Bounds without integrals for an oscillator with a non-polynomial term on the line

(a) A particle on the line has H = −d²/dx² + V with V = x²/4 − 2/(1 + x²) (ħ²/2m = 1). E₀ is its lowest energy. Enclose E₀ between the extremes of local energies.
(b) E₀ is its lowest energy among odd states. The rest is as in (a).

Bounds are rounded outwards (lower ones down, upper ones up). Gaps and percentages come from the rounded numbers as printed.

(a) The ground state has no node, so work among even states. Put y = 1/(1 + x²) ∈ (0, 1], so that y′ = −2xy², x² = 1/y − 1 and V = 1/(4y) − 1/4 − 2y.

The positive function φ = exp(−∫W dx) has the local energy U = Hφ/φ = V + W′ − W². Barta's inequality gives E₀ ≥ inf U. If φ has finite energy, its energy is an average of U, so E₀ ≤ sup U too.

With W = x(a + by), U = (1/4 − a²)/y + a² − 2ab + a − 1/4 + (2ab − b² − b − 2)y + (b² + 2b)y², and inf U is largest near a = 0.500 and b = 0.584. For W = x(1/2 + 2y/3),
  W′ = 1/2 − 2y/3 + 4y²/3 and W² = 1/(4y) + 5/12 − 2y/9 − 4y²/9
  U = −1/6 − 22y/9 + 16y²/9
  U + 145/144 = 121/144 − 22y/9 + 16y²/9 = (16/9)(y − 11/16)² ≥ 0
so E₀ ≥ −145/144 > −1.007.

The same form can make sup U small instead. For W = x(11/16 + 7y/16),
  W′ = 11/16 − 7y/16 + 7y²/8 and W² = 121/(256y) + 33/256 − 105y/256 − 49y²/256
  U = −57/(256y) + 79/256 − 519y/256 + 273y²/256
  y(−7/8 − U) = 57/256 − 303y/256 + 519y²/256 − 273y³/256 = (1 − y)[(273/256)(y − 41/91)² + 9/1456] ≥ 0
so E₀ ≤ −7/8 = −0.875. Here W → ∞ as x → ∞, so φ decays.

With W = x(a + by + ky²), U = (1/4 − a²)/y + a² − 2ab + a − 1/4 + (2ab − 2ak − b² − b − 2)y + (2ak + b² − 2bk + 2b − 3k)y² + (2bk − k² + 4k)y³ + k²y⁴, and inf U is largest near a = 0.500, b = 0.877 and k = −0.302. For W = x(1/2 + 7y/8 − 3y²/10),
  W′ = 1/2 − 7y/8 + 53y²/20 − 6y³/5 and W² = 1/(4y) + 5/8 − 131y/320 − 317y²/320 + 123y³/200 − 9y⁴/100
  U = −3/8 − 789y/320 + 233y²/64 − 363y³/200 + 9y⁴/100
  U + 37/40 = (1 − y)[(y − 1/2)²(33479/124800 − 9y/100) + (170569/124800)(y − 491/826)²] ≥ 0
so E₀ ≥ −37/40 = −0.925.

So −0.925 ≤ E₀ ≤ −0.875, a gap of 4.5% of the zero-point energy (1.10). Numerically (uncertified) E₀ ≈ −0.9049. On the same scale the lower bounds −1.007 and −0.925 miss it by 9.3% and 1.8%, and the upper by 2.7%.

(b) Writing ψ = xf(|x|) makes f a radial function in 3 dimensions, with ∇²f = f″ + 2f′/x and weight x². Below, x stands for |x|.

The positive function φ = exp(−∫W dx) has the local energy U = Hφ/φ = V + div W − W², where div W = W′ + 2W/x.

With W = x(a + by), U = (1/4 − a²)/y + a² − 2ab + 3a − 1/4 + (2ab − b² + b − 2)y + (b² + 2b)y², and inf U is largest near a = 0.500 and b = 0.541. For W = x(1/2 + y/2),
  div W = 3/2 + y/2 + y² and W² = 1/(4y) + 1/4 − y/4 − y²/4
  U = 1 − 5y/4 + 5y²/4
  U − 11/16 = 5/16 − 5y/4 + 5y²/4 = (5/4)(y − 1/2)² ≥ 0
so E₀ ≥ 11/16 = 0.6875.

The same form can make sup U small instead. For W = x(23/40 + 7y/20),
  div W = 69/40 + 7y/20 + 7y²/10 and W² = 529/(1600y) + 23/320 − 7y/25 − 49y²/400
  U = −129/(1600y) + 449/320 − 137y/100 + 329y²/400
  y(4/5 − U) = 129/1600 − 193y/320 + 137y²/100 − 329y³/400 = (y − 3/10)²(68111/78000 − 329y/400) + (16/4875)(y − 63/80)² ≥ 0
so E₀ ≤ 4/5 = 0.8. Here W → ∞ as x → ∞, so φ decays.

With W = x(a + by + ky²), U = (1/4 − a²)/y + a² − 2ab + 3a − 1/4 + (2ab − 2ak − b² + b − 2)y + (2ak + b² − 2bk + 2b − k)y² + (2bk − k² + 4k)y³ + k²y⁴, and inf U is largest near a = 0.500, b = 0.623 and k = −0.212. For W = x(1/2 + 3y/5 − 3y²/16),
  div W = 3/2 + 3y/5 + 111y²/80 − 3y³/4 and W² = 1/(4y) + 7/20 − 171y/400 − 159y²/400 + 333y³/1280 − 9y⁴/256
  U = 9/10 − 389y/400 + 357y²/200 − 1293y³/1280 + 9y⁴/256
  U − 73/100 = (y − 2/5)²[(1 − y)(303/320 − 9y/256) + 7631/729600] + (26569/729600)(y − 554/815)² ≥ 0
so E₀ ≥ 73/100 = 0.73.

The same form can make sup U small instead. For W = x(13/25 + 14y/25 − 9y²/50),
  div W = 39/25 + 14y/25 + 13y²/10 − 18y³/25 and W² = 169/(625y) + 39/125 − 57y/125 − 41y²/125 + 117y³/500 − 81y⁴/2500
  U = −51/(2500y) + 499/500 − 123y/125 + 407y²/250 − 477y³/500 + 81y⁴/2500
  y(759/1000 − U) = 51/2500 − 239y/1000 + 123y²/125 − 407y³/250 + 477y⁴/500 − 81y⁵/2500 = (y − 2/3)²[(y − 1/4)²(1973/5000 − 81y/2500) + (1/2)(y − 1/5)² + 179/168000 + y/8000] + (27/22400)(y − 34/135)² ≥ 0
so E₀ ≤ 759/1000 = 0.759. Here W → ∞ as x → ∞, so φ decays.

So 0.7300 ≤ E₀ ≤ 0.7590, a gap of 1.1% of the height above the bottom of the well (2.75). Numerically (uncertified) E₀ ≈ 0.75265. On the same scale the lower bounds 0.6875 and 0.7300 miss it by 2.4% and 0.82%, and the upper bounds 0.8000 and 0.7590 by 1.7% and 0.23%.